Moment hierarchy for the transverse-field Ising antiferromagnet on the breathing pyrochlore lattice, J = (1, 0.2), h = 0.8

Spins 1/2 with Pauli matrices X, Y, Z sit on the infinite breathing pyrochlore lattice. Its 3D cell has four sites (A1 to A4), and A2(0,0,1) is A2 shifted by (0,0,1) cells. Each cell's twelve bonds form two symmetry classes:
class 1, J₁ = 1: A1–A2, A1–A3, A1–A4, A2–A3, A2–A4, A3–A4 (making tetrahedra)
class 2, J₂ = 0.2: A1–A2(0,0,1), A1–A3(0,−1,0), A1–A4(−1,0,0), A2–A3(0,−1,−1), A2–A4(−1,0,−1), A3–A4(−1,1,0) (making tetrahedra)
H = Σ J ZᵢZⱼ − h Σ Xᵢ counts each bond once, with h = 0.8. Bound the ground-state energy per site, e.

Bounds and proved ranges are rounded outwards (lower ends down, upper ends up). Gaps and percentages come from the printed numbers.

Let z₁, z₂ be the means of ⟨ZZ⟩ over each class and x that of ⟨X⟩ over the sites. Then e = 1.5 z₁ + 0.3 z₂ − 0.8 x. A site's X term anticommutes with its half of its bonds, of norm 1.8. Their squares add, so e ≥ −√(0.8² + 1.8²) ≥ −1.9698.

Any state bounds e from above. These repeat a unit along the given cell vectors, perhaps with commuting or disjoint gates on top, so that interval arithmetic can evaluate them on the infinite lattice.
optimized unit | repeated by | e ≤
four unentangled spins | (1,0,0) (0,1,0) (0,0,1) | −0.8666
four spins with 12 commuting gates exp(−iθSᶻSᶻ), one a bond, in local axes | (1,0,0) (0,1,0) (0,0,1) | −1.0122
one 8-site cluster | (1,0,0) (1,−1,1) (0,1,1) | −1.0101
one 8-site cluster joined by two 4-site gates | (1,0,0) (0,1,2) (0,1,0) | −1.0203

The matrix ⟨P†Q⟩ over any list of operators is positive semidefinite in every state. A ground state averaged over symmetries keeps its energy, so entries can be equated under translations and 24 point operations, and many vanish or coincide by spin symmetries and time reversal. Optimizing over the remaining entries, or moments, is a semidefinite program, whose dual certificate is verified in interval arithmetic. The list is centred on A1, with 1 included, and reach is the sum of an operator's sites' distances from the centre, in bonds. For example, with A1, A2, A2(0,0,1), A3 as sites 0 to 3, the matrix's real part includes
P \ Q | Z₀ | Z₁ | Z₂ | Z₃ | iY₀
Z₀ | 1 | z₁ | z₂ | z₁ | x
Z₁ | z₁ | 1 | ⟨Z₁Z₂⟩ | z₁ | 0
Z₂ | z₂ | ⟨Z₁Z₂⟩ | 1 | ⟨Z₂Z₃⟩ | 0
Z₃ | z₁ | z₁ | ⟨Z₂Z₃⟩ | 1 | 0
iY₀ | x | 0 | 0 | 0 | 1

rung | operators added (how many) | moments | e ≥ | relative gap to −1.0203 | uncertified z₁, z₂, x | seconds
1 | X, Y, Z to reach 1 (21); H's own bond strings to reach 1 (6) | 19 | −1.0462 | 2.5% | −0.23, −0.15, 0.83 | <0.1
2 | X, Y, Z to reach 2 (75); H's own bond strings to reach 2 (12) | 99 | −1.0418 | 2.1% | −0.23, −0.13, 0.83 | <0.1
3 | other Pauli strings on bonds to reach 2 (96) | 361 | −1.0280 | 0.75% | −0.21, −0.12, 0.85 | 0.2
4 | products of spins two steps apart to reach 2 (243) | 1265 | −1.0275 | 0.71% | −0.21, −0.11, 0.85 | 3
5 | H's own bond strings to reach 3 (30); other Pauli strings on bonds to reach 3 (240); three-spin products to reach 2 (405) | 3788 | −1.0266 | 0.62% | −0.21, −0.11, 0.85 | 59
Three-spin products live on connected triples.

Starting from rung 4's −1.0275, each group of operators is either dropped or extended by one shell, and the extensions' gains were used to choose rung 5:
operators | e ≥ if dropped | next reach (how many) | moments | e ≥ if extended
X, Y, Z | −1.0292 | 3 (219) | 2290 | −1.0271
H's own bond strings | −1.0276 | 3 (30) | 1414 | −1.0274
other Pauli strings on bonds | −1.0387 | 3 (240) | 2263 | −1.0269
products of spins two steps apart | −1.0280 | not run | – | –
three-spin products | absent | 2 (405) | 1443 | −1.0272
Dropping other Pauli strings on bonds costs most, 0.0112 or 156% of that rung's gap. Of the extensions that were run, that of other Pauli strings on bonds gains most, 0.0006 or 8.3% of that rung's gap.

Rung 5 raises the −1.9698 found by hand to −1.0266, with a separate certificate that isn't printed. So −1.0266 ≤ e ≤ −1.0203, which is 0.1537 to 0.1600 below the unentangled state's −0.8666. Diagonalizing 16 sites with periods (1,1,1) (1,−1,1) (1,−1,−1) gives an uncertified −1.0284, which the lower bound rules out for the infinite lattice. Minimizing and maximizing a mean under rung 4 and e ≤ −1.0203 bounds it too.
symmetry-averaged mean | rung 5, uncertified | best trial state | proved range
z₁ | −0.209 | −0.204 | −0.236 to −0.181
z₂ | −0.108 | −0.075 | −0.167 to −0.047
x | 0.851 | 0.865 | 0.781 to 0.902
ZZ on A1–A2(−1,0,0) (2 steps) | 0.030 | not run | −0.023 to 0.092
ZZ on A1–A1(1,0,0) (2 steps) | 0.030 | not run | −0.067 to 0.147
ZZ on A1–A1(1,−1,0) (3 steps) | −0.007 | not run | −0.150 to 0.160
ZZ on A1–A2(1,−1,0) (3 steps) | −0.011 | not run | not run
ZZ on A1–A1(1,1,1) (4 steps) | 0.019 | not run | not run

At other values of h, rung 4 and a state with commuting gates, its repeating unit and angles chosen afresh for each row, give these bounds, beside the rung's uncertified means:
h | e ≥ | e ≤ | relative gap | z₁ | z₂ | x | ZZ on A1–A2(−1,0,0)
0.2 | −0.6236 | −0.6176 | 0.97% | −0.32 | −0.30 | 0.29 | 0.10
0.4 | −0.7208 | −0.6819 | 5.7% | −0.27 | −0.20 | 0.63 | 0.07
0.6 | −0.8640 | −0.8376 | 3.2% | −0.23 | −0.15 | 0.78 | 0.04
1 | −1.2013 | −1.1917 | 0.81% | −0.19 | −0.09 | 0.89 | 0.02
1.2 | −1.3813 | −1.3748 | 0.47% | −0.18 | −0.08 | 0.91 | 0.02
1.6 | −1.7519 | −1.7486 | 0.19% | −0.15 | −0.06 | 0.94 | 0.01